Weighted clusters for the spin-1/2 J–Q model on the rhombohedral lattice, J = (1, 0.5), Q = 2

Spins 1/2 sit on the infinite rhombohedral lattice (triangular layers in ABC stacking). Its 3D cell has one site (A), and A(1,−1,0) is A shifted by (1,−1,0) cells. Each cell's six bonds form two symmetry classes:
class 1, J₁ = 1: A–A(1,−1,0), A–A(1,0,1), A–A(0,1,1) (in a layer, making sheets)
class 2, J₂ = 0.5: A–A(1,0,0), A–A(0,1,0), A–A(0,0,1) (between layers, making a connected net)
H = Σ J Sᵢ·Sⱼ − Q Σ R counts each bond once, with Q = 2 and ħ = 1. Each cell has a term R on the rings A–A(0,0,1)–A(1,−1,1)–A(1,−1,0), A–A(0,1,0)–A(1,1,1)–A(1,0,1) and A–A(0,1,1)–A(1,1,1)–A(1,0,0). On a ring 1–2–3–4, R = Π₁₂Π₃₄ + Π₁₄Π₂₃, with the singlet projector Πᵢⱼ = 1/4 − Sᵢ·Sⱼ. Bound the ground-state energy per site, e.

Bounds are rounded outwards (lower ones down, upper ones up). Unless stated otherwise, gaps and percentages come from the printed numbers.

Let c₁, c₂ be the means of ⟨S·S⟩ over each class and r that of ⟨R⟩ over the rings. Then e = 3c₁ + 1.5 c₂ − 6r. One bond has S·S = −3/4, 1/4 at total spin 0, 1, with levels −0.75, 0.25 in class 1; −0.375, 0.125 in class 2. R lies between 0 and 3/2. Term by term, e ≥ −3 × 0.75 − 3 × 0.375 − 3 × 3 = −12.3750.

Any state bounds e from above. These repeat a unit along the given cell vectors, perhaps with commuting or disjoint gates on top, so that interval arithmetic can evaluate them on the infinite lattice.
optimized unit | repeated by | e ≤
two unentangled spins | (1,0,0) (1,−1,1) (0,1,1) | −2.375 + 10⁻⁶
one 14-site cluster | (2,1,1) (2,−3,−1) (1,0,2) | −2.6462
one 12-site cluster joined by three 4-site gates | (2,0,0) (1,1,3) (1,−2,0) | −2.7480

For Anderson's cluster bound, spread one cell's total couplings, 3 for c₁, 1.5 for c₂ and −6 for r, over the matching terms in a cluster, to make an operator W. Averaged over its symmetry copies, ⟨W⟩ = e in the ground state, so e ≥ λ for its lowest eigenvalue λ. The weights can be tuned, and other terms added with weights that cancel over equivalent places, since neither changes that average. These are six of 50 clusters tried with tuned weights, each the best trade-off of bound and simplicity in its size range, except V, picked as a weaker contrast:
I, a class-1 triangle with three of its 22 neighbours: A, A(1,−1,0), A(0,−1,−1), A(1,0,0), A(0,0,−1), A(1,−1,−1)
II, A with seven of its twelve neighbours: A, A(−1,1,0), A(−1,0,−1), A(0,1,1), A(−1,0,0), A(0,1,0), A(0,0,1), A(0,0,−1)
III, a triangle with eight of its 22 neighbours: A, A(1,0,0), A(0,0,−1), A(0,1,0), A(1,−1,−1), A(1,−1,0), A(0,−1,−1), A(1,0,1), A(−1,0,−1), A(−1,1,0), A(0,1,1)
IV, a triangle with ten of its 22 neighbours: A, A(1,0,0), A(0,0,−1), A(0,1,0), A(1,0,−1), A(1,1,0), A(0,1,−1), A(1,1,1), A(−1,1,−1), A(−1,1,0), A(0,1,1), A(1,0,1), A(−1,0,−1)
V, A with its twelve neighbours: A, A(1,−1,0), A(−1,1,0), A(1,0,1), A(−1,0,−1), A(0,1,1), A(0,−1,−1), A(1,0,0), A(−1,0,0), A(0,1,0), A(0,−1,0), A(0,0,1), A(0,0,−1)
VI, a class-2 bond with twelve of its 18 neighbours and two further sites: A, A(1,0,0), A(0,1,0), A(0,0,−1), A(1,−1,0), A(1,0,1), A(−1,1,−1), A(2,−1,1), A(0,1,1), A(0,−1,−1), A(1,1,1), A(1,−1,−1), A(−1,1,0), A(−1,0,−1), A(2,−1,0), A(2,0,1)

The table has certified lower bounds on e, with the number of free weights in brackets. The gap is from a row's best bound to the best trial state's energy, relative to 1.9980, that state's depth below the infinite-temperature energy −0.75.
cluster | sites | bonds by class | equal weights | tuned weights | added pair terms | added four-site terms | gap | seconds
I | 6 | 6+6 | −5.7656 | none free | none free | none free | 151% | <0.1
II | 8 | 7+10 | −7.9748 | −5.2407 (7) | −5.1044 (9) | −4.8295 (37) | 104% | 0.3
III | 11 | 17+11 | −5.7855 | −4.4746 (16) | −4.4509 (26) | not run | 85% | 1
IV | 13 | 17+19 | −4.4508 | −4.1609 (22) | −4.1050 (37) | not run | 68% | 7
V | 13 | 18+18 | −4.7624 | −4.3127 (3) | none free | −4.2524 (18) | 75% | 2
VI | 16 | 28+19 | −4.3478 | −4.0914 (15) | −4.0410 (29) | not run | 65% | 42
On VI, tuned weights close 16% of the gap from −4.3478 and added pair terms 3.2%.

Number the sites of VI from 1 to 16. Each row's terms share its weight evenly.
for | terms | equal weight | mean in a ground state of that W | tuned weight
c₁ | 1–5, 1–6, 2–3, 2–4 | 3/7 | −0.055 | 1.96
c₁ | 1–9, 1–10, 2–11, 2–12 | 3/7 | −0.172 | 0.62
c₁ | 1–13, 1–14, 2–15, 2–16 | 3/7 | −0.072 | 1.15
c₁ | 3–4, 5–6 | 3/14 | −0.298 | 0.37
c₁ | 3–7, 4–7, 5–8, 6–8 | 3/7 | −0.071 | −0.59
c₁ | 3–11, 4–12, 5–10, 6–9 | 3/7 | −0.026 | −0.43
c₁ | 9–13, 10–14, 11–16, 12–15 | 3/7 | −0.153 | −0.02
c₁ | 13–14, 15–16 | 3/14 | −0.323 | −0.06
c₂ | 1–2 | 3/38 | −0.295 | 0.95
c₂ | 1–3, 1–4, 2–5, 2–6 | 6/19 | −0.122 | 2.51
c₂ | 3–9, 4–10, 5–12, 6–11 | 6/19 | −0.132 | −0.51
c₂ | 3–13, 4–14, 5–15, 6–16 | 6/19 | −0.261 | 0.63
c₂ | 7–13, 7–14, 8–15, 8–16 | 6/19 | −0.128 | −1.13
c₂ | 9–11, 10–12 | 3/19 | −0.430 | −0.95
r | 1–9–11–2, 10–1–2–12 | −1 | 0.783 | −1.88
r | 1–3–11–6, 3–9–6–2, 4–1–5–12, 10–4–2–5 | −2 | 0.404 | −1.86
r | 2–6–8–15, 5–2–16–8, 7–13–1–4, 14–7–3–1 | −2 | 0.555 | −2.21
r | 5–6–16–15, 14–13–3–4 | −1 | 0.984 | −0.05
Equal weights let r be 0.404 on 1–3–11–6 but 0.984 on the equivalent 5–6–16–15. Tuning gives these two terms the weights −0.47 and −0.025, and both means become 0.584 in a mixture of the tuned W's lowest states. For total Sᶻ = 0, 1, 2, 3, 4, W's lowest levels are −4.0921, −4.0855, −4.0597, −3.9427, −3.8423, and no other sector goes below the least of them. With these rounded weights, interval Cholesky factorization proves W ≥ −4.0921, so e ≥ −4.0921. The table's −4.0914 comes from a separate certificate, with the weights tuned to seven decimals.

That optimum still tells apart operators that the lattice makes equivalent. Added terms equalize the sets (a), (b) and (c) in turn, each the best of up to four tried, using nine of the 14 further free weights.
set | added terms | mean just before its turn | weight
(a) | S·S on 1–15, 1–16, 2–13, 2–14 | 0.002 | 0.658
(a) | S·S on 3–5, 4–6 | −0.045 | 0.068
(a) | S·S on 3–10, 4–9, 5–11, 6–12 | −0.051 | −0.175
(a) | S·S on 7–9, 7–10, 8–11, 8–12 | −0.058 | −0.366
(a) | S·S on 9–16, 10–15, 11–13, 12–14 | −0.061 | −0.185
(b) | S·S on 1–7, 2–8 | 0.130 | −0.476
(b) | S·S on 1–11, 1–12, 2–9, 2–10 | 0.148 | −0.482
(b) | S·S on 3–6, 4–5 | 0.163 | 0.352
(b) | S·S on 3–14, 4–13, 5–16, 6–15 | 0.168 | 0.606
(c) | S·S on 3–8, 4–8, 5–7, 6–7 | −0.027 | 0.171
(c) | S·S on 9–12, 10–11 | −0.172 | −0.114
(c) | S·S on 9–15, 10–16, 11–14, 12–13 | −0.046 | −0.057
The 18 earlier weights are now 2.415, 0.494, 1.237, 0.582, −0.935, −0.866, −0.011, 0.084, 1.32, 2.788, −0.88, 0.873, −1.433, −1.168, −1.836, −1.827, −2.472, 0.135. With this rounding, W ≥ −4.0454, so e ≥ −4.0454, a gain of 0.0467. With unrounded weights, the three steps bring 42%, 34% and 24% of the gain. The table's −4.0410 comes from a separate certificate, with all 29 free weights tuned to seven decimals.

The best lower bound is the table's entry for VI with added pair terms, whose certificate isn't printed. So −4.0410 ≤ e ≤ −2.7480, which is 0.3730 to 1.6660 below the unentangled state's −2.375. Diagonalizing 15 sites with periods (2,−1,2) (1,2,1) (1,−1,−2) gives an uncertified −2.5264, which the upper bound rules out for the infinite lattice.
uncertified mean | optimum of cluster VI | best trial state | difference × coefficient in e
c₁ | −0.0894 | −0.1291 | −0.1191
c₂ | −0.2035 | −0.0850 | 0.1778
r | 0.5779 | 0.3722 | 1.2342
The last column adds up to 1.2929, which differs from cluster VI's gap of 1.2930 owing to rounding.

Retuning cluster IV, without added terms, at other values of Q gives these bounds, beside its uncertified means:
Q | e ≥ | c₁ | c₂ | r
0.5 | −1.5881 | −0.20 | −0.09 | 0.56
1 | −2.4401 | −0.19 | −0.10 | 0.57
1.5 | −3.2992 | −0.19 | −0.10 | 0.57
2.5 | −5.0238 | −0.18 | −0.10 | 0.58
3 | −5.8875 | −0.18 | −0.11 | 0.58
4 | −7.6162 | −0.18 | −0.11 | 0.58
Used as a trial state at another Q, the original ground state has energy e + (−3r)(Q − 2), which can't be below that row's bound. Since e ≤ −2.7480, Q = 4 gives r ≤ (−7.6162 + 2.7480)/(−6) ≤ 0.812 and Q = 0.5 gives r ≥ (−1.5881 + 2.7480)/4.5 ≥ 0.257.